Ising model on the centred square lattice, with J₁, J₂, J₂′ and Y

The infinite centred square lattice consists of the integer points (x, y), of type A where x + y is even and B where it is odd, with metric R² = x² + y². Each site has a spin σ = ±1, and H = Σ J σᵢσⱼ + Σ Y σᵢσⱼσₖσₗ, counting each pair once, with couplings labelled by symmetry class. Y acts on every image of the square (0,0), (1,0), (0,1), (1,1) (1 per site).

class | R² | example | pairs per site
1 | 1 | (0,0) to (1,0), A–B | 2
2 | 2 | (0,0) to (1,1), A–A | 1
2′ | 2 | (1,0) to (0,1), B–B | 1

Bound the ground-state energy per site, E₀, for (J₁, J₂, J₂′, Y) = (−3, 3, 3, 2), (−6, 1, 1, −1) and (6, 4, −1, 3).

With spatial averages C = ⟨σᵢσⱼ⟩ and U = ⟨σᵢσⱼσₖσₗ⟩, the energy per site is E = 2J₁C₁ + J₂C₂ + J₂′C₂′ + YU. An inequality that holds in every state of a small cluster can be averaged over all the cluster's symmetry images. That makes it a linear constraint on these moments in any configuration, periodic or not. Below, a, b, c, … are the values on a cluster's sites, in order, and brackets give the classes of their pairs. Each step adds a constraint that the last optimum violates, and minimizes E again. The steps were picked from a wider search, with the final certificate known.

For (−3, 3, 3, 2), E = −6C₁ + 3C₂ + 3C₂′ + 2U. Term by term, E ≥ −14 at the moments (C₁, C₂, C₂′, U) = (1, −1, −1, −1).
On the right triangle a (0,0), b (1,0), c (0,1) [ab, ac in class 1; bc in 2′], ⟨(b+c−a)²⟩ = 3 − 4C₁ + 2C₂′ ≥ 1, as the sum is odd, so L₁ = 1 − 2C₁ + C₂′ ≥ 0. It was −2 at the last optimum; now linear programming gives E ≥ −8 at (1, −1, 1, −1).
On the square a (0,0), b (1,0), c (0,1), d (1,1) [ab, ac, bd, cd in 1; ad in 2; bc in 2′; abcd in U], ⟨(1−a)(1+b)(1+c)(1−d) + (1+a)(1−b)(1−c)(1+d)⟩ = 2 − 8C₁ + 2C₂ + 2C₂′ + 2U, so L₂ = 1 − 4C₁ + C₂ + C₂′ + U ≥ 0. It was −4; now E ≥ −5 at (−1/2, −1, −1, −1).
On (0,0), (1,0), (1,1) [ab, bc in 1; ac in 2], (a+b+c)² ≥ 1 gives L₃ = 1 + 2C₁ + C₂ ≥ 0. It was −1; now E ≥ −4 at (0, −1, −1, 1).
The certificate is E + 4 = 2L₂ + L₃ + (1 + C₂′), in which no term is negative. From above, a search of periodic cells suggests σ = −1 only where x ≡ 0 mod 2 (4-site √2×√2 cell). Per cell 4 of 8, 4 of 4 and 4 of 4 pairs are antiparallel, which matches the optimum, so E₀ = −4.
Relative to the ordering energy (a uniformly random configuration’s energy minus this one’s), 4, the gap went 250%, 100%, 25%, 0, and dropping one constraint reopens it to 100% (L₂) or 25% (L₃). For general couplings the multipliers are Y on L₂, J₁ + 2Y on L₃, J₂ − J₁ − 3Y on (1 + C₂) and J₂′ − Y on (1 + C₂′). Varying J₂ alone, the proof holds for J₂ ≥ 3.

For (−6, 1, 1, −1), E = −12C₁ + C₂ + C₂′ − U. With L₁ to L₃, E ≥ −11 at (1, 1, 1, 1).
The certificate is E + 11 = L₂ + 8(1 − C₁) + 2(1 − U). Take σ = +1 everywhere. Per cell 0 of 4, 0 of 2 and 0 of 2 pairs are antiparallel, which matches the optimum, so E₀ = −11.
Relative to the ordering energy, 11, dropping one constraint reopens the gap to 18% (L₂). For general couplings the multipliers are J₂ on L₂, −2J₁ − 4J₂ on (1 − C₁), J₂ − J₂′ on (1 − C₂′) and J₂ − Y on (1 − U). Varying J₂′ alone, the proof holds for J₂′ ≤ 1.

For (6, 4, −1, 3), E = 12C₁ + 4C₂ − C₂′ + 3U. With L₁ to L₃, E ≥ −12 at (−1, 1, 1, −1).
On the sites of L₂, ⟨(1−a)(1−b)(1−c)(1−d) + (1+a)(1+b)(1+c)(1+d)⟩ = 2 + 8C₁ + 2C₂ + 2C₂′ + 2U, so L₄ = 1 + 4C₁ + C₂ + C₂′ + U ≥ 0. It was −2; now E ≥ −8 at (0, −1, 1, −1).
The certificate is E + 8 = 2L₃ + 2L₄ + 3(1 − C₂′) + (1 + U). Take σ = −1 only at (0,0), with periods (2,0), (0,2) (4-site √2×√2 cell). Per cell 4 of 8, 4 of 4 and 0 of 4 pairs are antiparallel, which matches the optimum, so E₀ = −8.
Relative to the ordering energy, 8, the gap went 50%, 0, and dropping one constraint reopens it to 50% (L₄). Dropping just L₃ costs nothing. As C₂ = −1 + 2L₃ − L₄ − (1 − C₂′) + (1 + U), and C₂ ≥ −1 always, any configuration within ε of E₀ has −1 ≤ C₂ ≤ −1 + ε.

The searches whose results were kept took 0.03 s, with candidate clusters and inequalities already listed.